Casimir bounds for Fe₅ as a square pyramid

All 5 sites are Fe³⁺ (s = 5/2). H = Σ J Sᵢ·Sⱼ over 8 bonds (model values, cm⁻¹):
J = 30 on 1–5, 2–5, 3–5, 4–5
J = 20 on 1–2, 1–4, 2–3, 3–4
Bound E₀, the lowest of its 7776 energies, by splitting H into solvable pieces.

Bounds are rounded outwards (lower ones down, upper ones up). Gaps come from the printed bounds.

If H is a sum of pieces, E₀ is at least the sum of their lowest eigenvalues. S(A) sums the spins on the sites A, so S(A)² = Σ s(s+1) + 2Σ Sᵢ·Sⱼ. Two such spins of sizes a and b, coupled to c (written a ⊗ b → c), have S(A)·S(B) = [c(c+1) − a(a+1) − b(b+1)]/2. Images are under the 8 symmetries generated by (2 4) and (1 2)(3 4).

Minimizing each bond, E₀ ≥ −4×20×(5/2)×(5/2 + 1) − 4×30×(5/2)×(5/2 + 1) = −1750. That would need S₅·S(1,2,3,4) = −4×8.75 = −35, below its minimum −27.5.

A star is a site with some of its neighbours. A linear program shares the couplings among stars:
  20 S₅·S(1,2,3,4) ≥ −20×(5/2)×(10 + 1) = −550
  10 S₁·S(2,4,5) ≥ −10×(5/2)×(15/2 + 1) = −212.5; likewise S₂·S(1,3,5), S₃·S(2,4,5) and S₄·S(1,3,5)
Pairs in several pieces get their full J: 2×10 = 20 on 1–2; 20 + 10 = 30 on 1–5 (and pairs equivalent by symmetry). So E₀ ≥ −550 − 4×212.5 = −1400. No weights do better: ⟨Sᵢ·Sⱼ⟩ = −7.1875 on 1–2, 1–4, 2–3, 3–4; −6.875 on 1–5, 2–5, 3–5, 4–5 obeys all such inequalities at this energy. But it makes S(1,2,5)² = 26.25 + 2×(−7.1875 − 2×6.875) = −15.625, below its minimum 0.75.

Adding triangles:
  2.5 S₁·S(2,4) ≥ −2.5×(5/2)×(5 + 1) = −37.5; likewise S₂·S(1,3), S₃·S(2,4) and S₄·S(1,3)
  7.5 S(1,2,5)² ≥ 7.5×(1/2)×(3/2) = 5.625; likewise S(1,4,5)², S(2,3,5)² and S(3,4,5)²
Pairs in several pieces get their full J: 15 + 2×2.5 = 20 on 1–2; 2×15 = 30 on 1–5 (and pairs equivalent by symmetry). Subtract the squares' s(s+1) terms, 90×8.75 = 787.5. So E₀ ≥ −4×37.5 + 4×5.625 − 787.5 = −915. Bicliques such as S(1,3)·S(2,4,5) gain nothing.

S(A)², S(B)² and S(A)·S(B) commute, so mixed pieces are solvable too, bonded or not:
  30 S₅·S(1,2,3,4) + 10 S(1,2,3,4)² is least at 5/2 ⊗ 3 → 1/2: 30×(−10) + 10×12 = −180
  −20 S₁·S₃ ≥ −20×(5/2)×(5/2) = −125; likewise S₂·S₄
Pairs in several pieces get their full J: 20 − 20 = 0 on 1–3 (and pairs equivalent by symmetry). Subtract the squares' s(s+1) terms, 40×8.75 = 350. So E₀ ≥ −180 − 2×125 − 350 = −780.

Any state's mean energy bounds E₀ from above. A collinear state with 2, 4 down frustrates 1–5, 3–5 and gives −2×187.5 − 4×125 + 2×187.5 = −500. In a coupled state Sᵢ acts as gᵢS(A) (projection theorem), with g = 1 at first. Joining A to B adds the energy K times the product S(A)·S(B), where K = Σ J gᵢgⱼ over the bonds between them:
  Align S(1,3) to 5: g = 1/2.
  Align S(2,4) to 5: g = 1/2.
  S(1,3) with S(2,4), 5 ⊗ 5 → 3: product (12 − 30 − 30)/2 = −24, K = 4×20×(1/2)×(1/2) = 20, energy −480; g scales by 1/2 and 1/2.
  S(1,2,3,4) with S₅, 3 ⊗ 5/2 → 1/2: product (0.75 − 12 − 8.75)/2 = −10, K = 4×30×(1/4) = 30, energy −300.
So E₀ ≤ −480 − 300 = −780, with S = 1/2.

method | certified E₀ | relative gap to −780.00
8 bonds | ≥ −1750.00 | 124%
+ 27 stars | ≥ −1400.00 | 79%
+ 4 triangles | ≥ −915.00 | 17%
+ 7 bicliques | ≥ −915.00 | 17%
3 pieces as above | ≥ −780.00 | 0
SDP, ⟨O†O⟩ ≥ 0 for O linear in the spins (3 moments, <0.1 s) | ≥ −896.88 | 15%
SDP, O quadratic (16 moments, <0.1 s) | ≥ −780.63 | 0.081%
collinear | ≤ −500.00 | 36%
coupled | ≤ −780.00 | 0

The bounds meet: E₀ = −780 cm⁻¹ exactly, and the coupled state minimizes every piece of the last split at once.